A renormalized lower bound for a spin-½ chain with XIZ, ZIX, XZ and ZX terms

Each site n ∈ ℤ has a spin ½, with Pauli matrices Xₙ, Yₙ, Zₙ, and

H = Σₙ [XₙZₙ₊₂ + ZₙXₙ₊₂ + 0.5 (XₙZₙ₊₁ + ZₙXₙ₊₁)].

Bound the ground-state energy per site, e, by consistent marginals that a matrix-product tensor compresses.

Bounds are rounded outwards (lower ones down, upper ones up). Gaps come from the printed numbers.

Take the matrix-product state with A(↑) = [[30, −3], [3, 17]] and A(↓) = [[−12, −7], [7, −7]]. On the entries 11, 12, 22 of a symmetric M, its transfer map M → ΣAMAᵀ is [[1044, −12, 58], [6, 536, −2], [58, 4, 338]], with leading eigenvalue 1048.60. Contracting with the left and right fixed points [[0.924, −0.011], [−0.011, 0.076]] and [[0.924, 0.011], [0.011, 0.076]] (shown rounded) gives ⟨XₙZₙ₊₂⟩ = −0.5093, ⟨ZₙXₙ₊₂⟩ = −0.5093, ⟨XₙZₙ₊₁⟩ = −0.5377 and ⟨ZₙXₙ₊₁⟩ = −0.5377, so e ≤ −1.5563. Bond dimension χ = 48 gives e ≤ −1.6426. The best product state found has −1.5000, which puts the correlation energy at about 0.1426. Gaps to −1.6426, in brackets below, are fractions of that.

Minimizing the energy over density matrices of a window whose left and right marginals agree gives e ≥ −2.122 on 3 sites (336%), −2.122 on 4 (336%), −1.690 on 5 (33%), −1.678 on 6 (25%) and −1.670 on 7 (19%), the last in 3 s.

Beyond six sites, keep only ω = (1⊗W⊗1)ρ(1⊗W⊗1)ᵀ, of side 4χ², where W sends the inner spins to the product of their matrices: ↑↑ → [[891, −141], [141, 280]], ↑↓ → [[−381, −189], [83, −140]], ↓↑ → [[−381, −83], [189, −140]], ↓↓ → [[95, 133], [−133, 0]], and so on. If R and L multiply in one more spin's matrix on the right and on the left, the next length's ω′ ⪰ 0 has tr_right ω′ = (1⊗R)ω(1⊗R)ᵀ and tr_left ω′ = (L⊗1)ω(L⊗1)ᵀ. The true state meets all these conditions whatever the tensor, so each entry below is a lower bound on e. A column ends when it stalls, closes the gap or grows costly.

sites | side of ρ | the tensor above | a χ = 3 tensor with energy −1.6355 | a χ = 4 tensor with energy −1.6419
8 | 256 | −1.677 (24%), 0.4 s | −1.670 (19%), 0.9 s | −1.670 (19%), 5 s
12 | 4096 | −1.677 (24%), 0.6 s | −1.666 (16%), 3 s | −1.6508 (5.8%), 19 s
16 | 65536 | not run | −1.666 (16%), 3 s | −1.6500 (5.2%), 32 s
24 | 2²⁴ | not run | not run | −1.6500 (5.2%), 66 s

Compression leaves a gap of 0.0074 at best in this table, 3.7 times smaller than the 0.0274 of seven full sites. A random χ = 2 tensor gives −1.675 (23%) on 12 sites, which beats the tensor above there. Altogether −1.6500 ≤ e ≤ −1.6426. The lower bound comes from the table's entry for 24 sites and χ = 4, and the upper from the state with χ = 48, by separate certificates that are not printed.

uncertified mean | optimum on 24 sites, χ = 4 | a trial state of large χ
XₙZₙ₊₂ | −0.5990 | −0.5904
ZₙXₙ₊₂ | −0.5990 | −0.5904
XₙZₙ₊₁ | −0.4518 | −0.4618
ZₙXₙ₊₁ | −0.4518 | −0.4618